How densely can bosons fill a Landau level with some angular momenta forbidden?

Two species of bosons, in equal numbers, occupy one Landau level of the infinite plane, with magnetic length 1, and m is a pair's relative angular momentum. We bound the greatest filling ν, in particles per flux quantum, at which (a) no like pair has m = 0, and no unlike pair m = 1, 2 or 3; (b) no like pair has m = 0 or 4, and no unlike pair m = 3; (c) no like pair has m = 0, 2 or 4, and no unlike pair m = 1 or 3.

Ceilings on ν are rounded up, and ratios come from the printed numbers.

A particle has on average aₘ ≥ 0 partners of relative angular momentum m in its own species, and bₘ ≥ 0 in the other. The guiding centres Rⱼ have three nonnegative structure factors s = ⟨|Σⱼσⱼ exp(ik·Rⱼ)|²⟩/N, averaged over angles. In s₊, σ = 1 and the mean density's peak is removed; in s₋, σ = ±1 by species; and in sₓ, σ flips the species. With [f] = ∫s f exp(−x/2) dx, x = k² and Laguerre's Lₘ(x),

aₘ = ν − 2(−1)ᵐ + ([Lₘ]₊ + [Lₘ]₋)/2, bₘ = ν + ([Lₘ]₊ − [Lₘ]₋)/2, [Lₘ]ₓ = (−1)ᵐ(2 + bₘ).

The last relation holds because swapping a pair's labels is, by the statistics, swapping its positions. Likewise aₘ = 0 for odd m. A nonnegative function has a nonnegative moment, and adding amplitudes until only ν is left caps ν. Interval arithmetic proves each inequality for all x ≥ 0.

(a) a₀ = b₁ = b₂ = b₃ = 0. Laughlin's Π(zᵢ − zⱼ)², with the species apart, reaches ν = 1/2.
W₊ = 0.5655L₀ + 0.2585L₁ + 0.1425L₂ + 0.0395L₃ − 0.006L₅ = 1 − 0.632x + 0.201x²/2 + 0.0205x³/6 − 0.03x⁴/24 + 0.006x⁵/120 ≥ 0
W₋ = 0.5675L₀ − 0.1335L₁ − 0.1425L₂ − 0.0795L₃ = 0.212 + 0.657x − 0.381x²/2 + 0.0795x³/6 ≥ 0
Y = 0.002L₀ − 0.001L₁ + 0.001L₂ − 0.001L₅ = 0.001 + 0.004x − 0.009x²/2 + 0.01x³/6 − 0.005x⁴/24 + 0.001x⁵/120 ≥ 0

x | 0.5 | 1 | 2 | 2.7 | 3.4 | 7.4 | 11.9 | 14.1
W₊ | 0.709 | 0.471 | 0.147 | 0.034 | 0.003 | 0.572 | 0.334 | 0.106
W₋ | 0.495 | 0.692 | 0.870 | 0.858 | 0.764 | 0.011 | 3.382 | 8.745
Y | 0.002 | 0.002 | 0.001 | 0.002 | 0.004 | 0.020 | 0.031 | 0.245

So 0 ≤ [W₊]₊ + [W₋]₋ + [Y]ₓ + 0.005b₅ = 2.118 − 2ν, and ν ≤ 1.0590.

(b) a₀ = a₄ = b₃ = 0. Halperin's state, with powers 6 (like) and 4 (unlike), reaches ν = 1/5.
W₊ = 0.865L₀ + 0.155L₁ − 0.02L₃ = 1 − 0.095x − 0.06x²/2 + 0.02x³/6 ≥ 0
W₋ = W₊ ≥ 0

x | 0.5 | 0.9 | 2 | 4 | 6.9 | 7.4 | 10 | 15
W₊ | 0.945 | 0.893 | 0.717 | 0.353 | 0.011 | 0.005 | 0.383 | 4.075

So 0 ≤ [W₊]₊ + [W₋]₋ = 2.92 − 2ν, and ν ≤ 1.4600.

(c) a₀ = a₂ = a₄ = b₁ = b₃ = 0. Halperin's state, with powers 6 (like) and 4 (unlike), reaches ν = 1/5.
W₊ = 0.42L₀ + 0.24L₁ + 0.175L₂ + 0.1L₃ + 0.06L₄ + 0.02L₅ − 0.005L₇ = 1.01 − 1.195x + 0.93x²/2 − 0.365x³/6 − 0.015x⁴/24 + 0.085x⁵/120 − 0.035x⁶/720 + 0.005x⁷/5040 ≥ 0
W₋ = W₊ ≥ 0

x | 0.5 | 1 | 1.6 | 2.2 | 4 | 6.3 | 7.9 | 10
W₊ | 0.521 | 0.219 | 0.042 | 0.0004 | 0.159 | 0.123 | 0.047 | 0.620

So 0 ≤ [W₊]₊ + [W₋]₋ = 1.2 − 2.02ν, and ν ≤ 0.5941.

Optimized ceilings on ν follow, first from the pair constraints up to a given m, and last with one group of them left out.

Constraints | (a) | (b) | (c) | Time
m ≤ 3 | 1.1640 | – | – | 0.06 s
m ≤ 4 | – | 1.4575 | 0.6667 | 0.06 s
m ≤ 5 | 1.0469 | 1.3921 | 0.6667 | 0.1 s
m ≤ 7 | 1.0155 | 1.3895 | 0.5804 | 0.1 s
m ≤ 11 | 0.9981 | 1.3835 | 0.5626 | 0.2 s
m ≤ 15 | 0.9976 | 1.3787 | 0.5555 | 0.3 s
m ≤ 19 | 0.9975 | 1.3786 | 0.5550 | 0.4 s
m ≤ 19 without the statistics' zeros | 1.0519 | 1.9433 | 1.3328 | –
m ≤ 19 without aₘ ≥ 0 | 1.0008 | 1.3858 | 0.5770 | –
m ≤ 19 without bₘ ≥ 0 | 1.0378 | 1.3786 | 0.5550 | –
m ≤ 19 without sₓ ≥ 0 | 0.9975 | 1.3786 | 0.5550 | –

So the greatest filling lies (a) between 1/2 and 0.9975, a ratio of 2.00; (b) between 1/5 and 1.3786, a ratio of 6.89; (c) between 1/5 and 0.5550, a ratio of 2.78. With pair constraints alone, the relaxations' optima begin with these uncertified amplitudes, where 0 means under 0.0005:

m | 0 | 1 | 2 | 3 | 4 | 5 | 6 | 7 | 8 | 9
(a) aₘ | 0 | 0 | 2.01 | 0 | 2.92 | 0 | 3.25 | 0 | 0 | 0
(a) bₘ | 1.67 | 0 | 0 | 0 | 6.33 | 0 | 0 | 0 | 0 | 0
(b) aₘ | 0 | 0 | 5.45 | 0 | 0 | 0 | 2.04 | 0 | 8.06 | 0
(b) bₘ | 1.60 | 0.18 | 3.58 | 0 | 1.92 | 0.0006 | 2.06 | 0.66 | 4.31 | 0.04
(c) aₘ | 0 | 0 | 0 | 0 | 0 | 0 | 5.94 | 0 | 0 | 0
(c) bₘ | 0.76 | 0 | 1.23 | 0 | 0.57 | 0.0009 | 2.08 | 0.003 | 0.86 | 0.001